Ground state of 23 particles with the Yukawa repulsion exp(−r)/r on an oblate spheroid

23 identical classical particles lie on the spheroid ρ² + (z/0.25)² = 1 (ρ is the distance from the z axis). Each of the 253 pairs adds v = exp(−r)/r, with r the straight-line distance. Enclose the lowest energy E₀ over all configurations.

Bounds are rounded outwards (lower ones down, upper ones up). Gaps come from the printed bounds.

The tangent in r² at r = 1.45 gives v ≥ 0.35994 − 0.094256r² (rounded outwards). All points lie in a ball of squared radius 1, so Σ_pairs r² ≤ 529, and E₀ ≥ 41.2. A regular 23-gon at ρ = 1 has the distances 0.272, 0.54, 0.797, 1.039, 1.262, 1.462, 1.634, 1.776, 1.885, 1.958, 1.995. Unrounded, they give v = 2.80, 1.08, 0.566, 0.340, 0.224, 0.159, 0.119, 0.0954, 0.0806, 0.0721, 0.0681, so E₀ ≤ 128.9.

The best of 600 numerical descents (point group C1), with its particles grouped by place on the meridian, and with distances and energies from the unrounded positions:
particles | ρ | z | azimuths φ (°) | nearest r | Σv within
3 | 0.436 | 0.225 | 60 180 300 | 0.61 to 0.62 | 1.87
17 | 1 | −0.004 to 0.004 | 0 21 42 64 85 106 127 148 169 191 212 233 254 275 296 318 339 | 0.367 | 58.57
3 | 0.436 | −0.225 | 0 120 240 | 0.61 | 1.87
Pairs between rows add 20.20 (1 with 2), 6.27 (1 with 3), 20.20 (2 with 3). The total, verified and rounded up, gives E₀ ≤ 108.98.

Let K(x, x′) = Σ_m K_m(s, s′) cos m(φ − φ′), s being the place on the meridian. If each K_m is a positive semidefinite form in a few functions of s, then Σ_ij K, with i = j included, is a sum of squares. Subtracting it and sharing the one-body terms among the pairs gives E₀ ≥ 253 min [v − 2K(x, x′) + W(x) + W(x′)] with W = −K(x, x)/22. With functions adapted to the trial configuration above, a semidefinite program picks K at sampled positions, and the minimum is then bounded rigorously on small cells that cover all positions. Its dual, the relaxed optimum, is a pair distribution that no configuration need have. The table gives its (uncertified) particle count and mean z in zones cut midway between the rows above. Gaps are relative to 23a|v′(a)| = 59.4, with a = 0.367 the median nearest distance.
functions for m = 0, 1, … | relaxed optimum | lower bound | gap | seconds
4 2 1 1 1 | 0.68 at 0.25, 21.64 at ≈0, 0.68 at −0.25 | 87.9 | 35% | 7.8
6 3 3 1 1 1 1 | 1.8 at 0.23, 19.42 at ≈0, 1.78 at −0.23 | 99.68 | 16% | 7.5
8 5 5 3 3 2 1 1 1 1 1 | 3.03 at 0.22, 16.91 at ≈0, 3.06 at −0.22 | 107.11 | 3.1% | 7.1
10 8 7 6 5 5 4 3 3 2 1 1 1 1 1 | 3.35 at 0.22, 16.3 at ≈0, 3.35 at −0.22 | 108.73 | 0.42% | 17
13 11 11 9 9 8 7 6 5 5 4 3 3 2 2 1 1 1 1 1 | 3.35 at 0.22, 16.31 at ≈0, 3.34 at −0.22 | 108.78 | 0.34% | 49

A harmonic costs nothing on a thin ring where its own sum vanishes. On the trial's largest row, the unrounded angles give Σ_ij cos m(φ − φ′) = 0, 0, 0, 0, 8×10⁻⁸, 0.0008, 0, 0, 0, 0, 0.003, 3×10⁻⁷, 0, 0 for m = 1 to 14. Of the best kernel's gap of 0.20 (with shares from unrounded values), 46% is the trial's Σ_ij K, led by m = 0 (45%). Passing from sampled positions to whole cells loses 21%, and the rest is pairs above the minimum.

The number n of particles with |z| < 0.25 cos(9π/32) ≈ 0.159 is 17 in the trial and 16.31 in the best kernel's relaxed optimum. Once n is fixed, pairs with two, one or no particles there can have separate minima. For n = 17 a new kernel gives 136 × 0.44192 + 102 × 0.42235 + 15 × 0.38207 ≥ 108.91. One more kernel is made for n = 0 to 16 together and one for n = 18 to 23 together (113 s in all), and each n takes the best bound from any kernel, the earlier ones included:
n | E, at least
0 to 14 | 109.17
15 | 108.99
16 | 108.80
17 | 108.91
18 | 109.44
19 | 110.21
20 to 23 | 111.06
Bounds above 108.98 rule out all but n = 16 and 17 for a ground state. In all, 108.80 ≤ E₀ ≤ 108.98, a gap of 0.30% against the tangent's 114%.